Is there a complete gap above band 3 of a hexagonal lattice with space group P622?

An atom in the infinite continuum has H = −∇² + V with

V = −2.5 cos z + [cos(3x − 2y) − cos(3x − y) − cos(2x − 3y) + cos(2x + y) + cos(x − 3y) − cos(x + 2y)] sin z.

The coordinates are the phases bᵢ·r of the cell's reciprocal basis, so ∇² = ∂x² + ∂x∂y + ∂y² + 1.5∂z², with energies in units of ħ²b₁²/2m. Reciprocal vectors G = (h, j, l) have integer entries, and |G|² = h² + hj + j² + 1.5l². Bound Δ = min E₄(k) − max E₃(k), over the whole Brillouin zone of the primitive cell.

Bounds are rounded outwards (lower ones down, upper ones up), and squared distances are rounded up. Percentages and bounds on Δ come from the printed numbers, unless marked “before rounding” or “by slope”.

Term by term V ≥ −(2.5×1 + 1×6) = −8.5, and subdividing the cell proves V ≥ v = −4.61.

Symmetry and time reversal leave 1/24 of the zone, a polyhedron with corners Γ = (0, 0, 0), M = (1/2, 0, 0), K = (1/3, 1/3, 0), A = (0, 0, 1/2), L = (1/2, 0, 1/2) and H = (1/3, 1/3, 1/2), where |k|² ≤ 17/24. Plane waves up to a cutoff give upper bounds. On the rest H(k) ≥ d(G) = (|G| − |k|max)² − 4.61. If every d exceeds 0.1, subtracting Σ V|G⟩⟨G|V/(d − 0.1) over them (Schur) gives a lower matrix, whose levels below 0.1 are lower bounds at every k. Where a coarse search puts the edges, the two matrices give:

G² up to | waves | least d | E₃ at A | E₄ at M
3 | 27 | (√4 − 0.842)² − 4.61 ≈ −3.3 | ≤ −0.073, no lower bound | ≤ −0.420, no lower bound
6 | 59 | (√7 − 0.842)² − 4.61 ≈ −1.4 | ≤ −0.157, no lower bound | ≤ −0.468, no lower bound
10.5 | 149 | (√12 − 0.842)² − 4.61 ≈ 2.3 | [−0.556, −0.357] | [−0.690, −0.562]
16.5 | 271 | (√17.5 − 0.842)² − 4.61 ≈ 6.6 | [−0.435, −0.400] | [−0.611, −0.592]
22.5 | 451 | (√24 − 0.842)² − 4.61 ≈ 11.8 | [−0.4172, −0.4147] | [−0.6005, −0.5993]

With 451 waves, the symmetry points and corners show that Δ ≤ −0.599 + 0.418 = −0.181:

k | levels for V = 0 | lower bands, roughly | E₃ | E₄
Γ | 0, 1 (×6) | −1.36, −0.43 | [−0.433, −0.430] | [−0.388, −0.386]
M | 1/4 (×2), 3/4 (×2) | −1.13, −1.10 | [−0.648, −0.646] | [−0.601, −0.599]
K | 1/3 (×3), 4/3 (×3) | −1.05, −1.05 | [−0.994, −0.992] | [−0.070, −0.066]
A | 3/8 (×2), 11/8 (×12) | −1.34, −0.41 | [−0.418, −0.414] | [−0.373, −0.370]
L | 5/8 (×4) | −1.11, −1.08 | [−0.633, −0.630] | [−0.586, −0.584]
H | 17/24 (×6) | −1.03, −1.03 | [−0.979, −0.977] | [−0.056, −0.051]

In between, use that H(k) − |k|² is affine in k. Cut the domain into eight cells and freeze the three lowest states of each centre. Their top Ritz value is at least E₃ and convex in k, so the corners prove E₃ ≤ −0.318:

corners (worst 6 cells) | top Ritz value there
Γ, M, L, (1/6, 1/6, 1/4) | −0.318, −0.581, −0.465, −0.746
(1/4, 0, 1/4), A, L, (1/6, 1/6, 1/4) | −0.539, −0.330, −0.587, −0.726
Γ, (0, 0, 1/4), (1/4, 0, 1/4), (1/6, 1/6, 1/4) | −0.332, −0.368, −0.556, −0.736
Γ, M, K, H | −0.335, −0.602, −0.969, −0.765
(0, 0, 1/4), A, (1/4, 0, 1/4), (1/12, 1/12, 3/8) | −0.372, −0.338, −0.552, −0.558
(1/6, 1/6, 1/4), A, L, H | −0.702, −0.339, −0.602, −0.967

For E₄, cut the domain afresh, and in each cell add to the lower matrix a large multiple of the projector on the centre's three lowest states. That has rank three, so the least eigenvalue μ is still at most E₄. For any point c, μ − |k − c|² is concave in k, so its least value at the corners bounds the whole cell. With rounded entries this gives E₄ ≥ −0.691:

corners (worst 6 cells) | μ there | c | squared distance to c | least difference
Γ, A, L, H | −0.418, −0.403, −0.606, −0.061 | (0.33, 0, 0.33) | 0.273, 0.153, 0.073, 0.156 | −0.691
(1/6, 1/6, 1/4), M, (1/2, 0, 1/4), (5/12, 1/6, 1/4) | −0.299, −0.620, −0.613, −0.357 | (0.5, 0, 0.12) | 0.109, 0.022, 0.026, 0.047 | −0.642
(1/4, 0, 1/4), M, (1/2, 0, 1/4), (1/6, 1/6, 1/4) | −0.548, −0.616, −0.609, −0.306 | (0.5, 0, 0.12) | 0.088, 0.022, 0.026, 0.109 | −0.638
(1/6, 1/6, 1/4), (1/2, 0, 1/4), L, (5/12, 1/6, 1/4) | −0.299, −0.613, −0.605, −0.357 | (0.5, 0, 0.36) | 0.102, 0.019, 0.030, 0.039 | −0.635
(1/4, 0, 1/4), (1/2, 0, 1/4), L, (1/6, 1/6, 1/4) | −0.548, −0.609, −0.601, −0.306 | (0.5, 0, 0.36) | 0.081, 0.019, 0.030, 0.102 | −0.631
Γ, M, (1/4, 0, 1/4), (1/6, 1/6, 1/4) | −0.416, −0.617, −0.547, −0.307 | (0.43, 0, 0.07) | 0.193, 0.013, 0.081, 0.102 | −0.630

Conversely, E₃ ≥ −0.4172 at A and E₄ ≤ −0.5993 at M, so Δ ≤ −0.1821. The slack is the distance to that, as a share of its size. Now bisect the worst cell repeatedly, each half keeping its parent's bound if that is better. Here the corner values and distances aren't rounded. For comparison, the last column uses only that √(E + 4.61) has slope at most 1 in k, with at least as many cells.

cells | max E₃ ≤ | min E₄ ≥ | Δ ≥ | slack | time | Δ ≥, by slope
3 + 3 | −0.155 | −0.709 | −0.554 | 204% | 1.8 s | −4.015
8 + 8 | −0.318 | −0.682 | −0.364 | 99.9% | 6.4 s | −2.863
40 + 40 | −0.376 | −0.621 | −0.245 | 35% | 33 s | −1.560
200 + 200 | −0.409 | −0.608 | −0.199 | 9.3% | 170 s | −0.824
800 + 800 | −0.4147 | −0.6011 | −0.1864 | 2.4% | 720 s | −0.487

So −0.1864 ≤ Δ ≤ −0.1821, and the bands overlap. Before rounding, the cutoff's uncertainty in the two levels behind the upper bound makes up 86% of this interval. The cells that could still hold the edges are too spread out to locate them.

The same proof at other depths gives:

V scaled by | max E₃ | min E₄ | Δ
0.5 | [0.581, 0.588] | [0.291, 0.296] | [−0.297, −0.285]
1 | [−0.4172, −0.4147] | [−0.6011, −0.5993] | [−0.1864, −0.1821]
1.5 | [−1.538, −1.519] | [−1.652, −1.635] | [−0.133, −0.097]
2 | [−2.743, −2.710] | [−2.778, −2.745] | [−0.068, −0.002]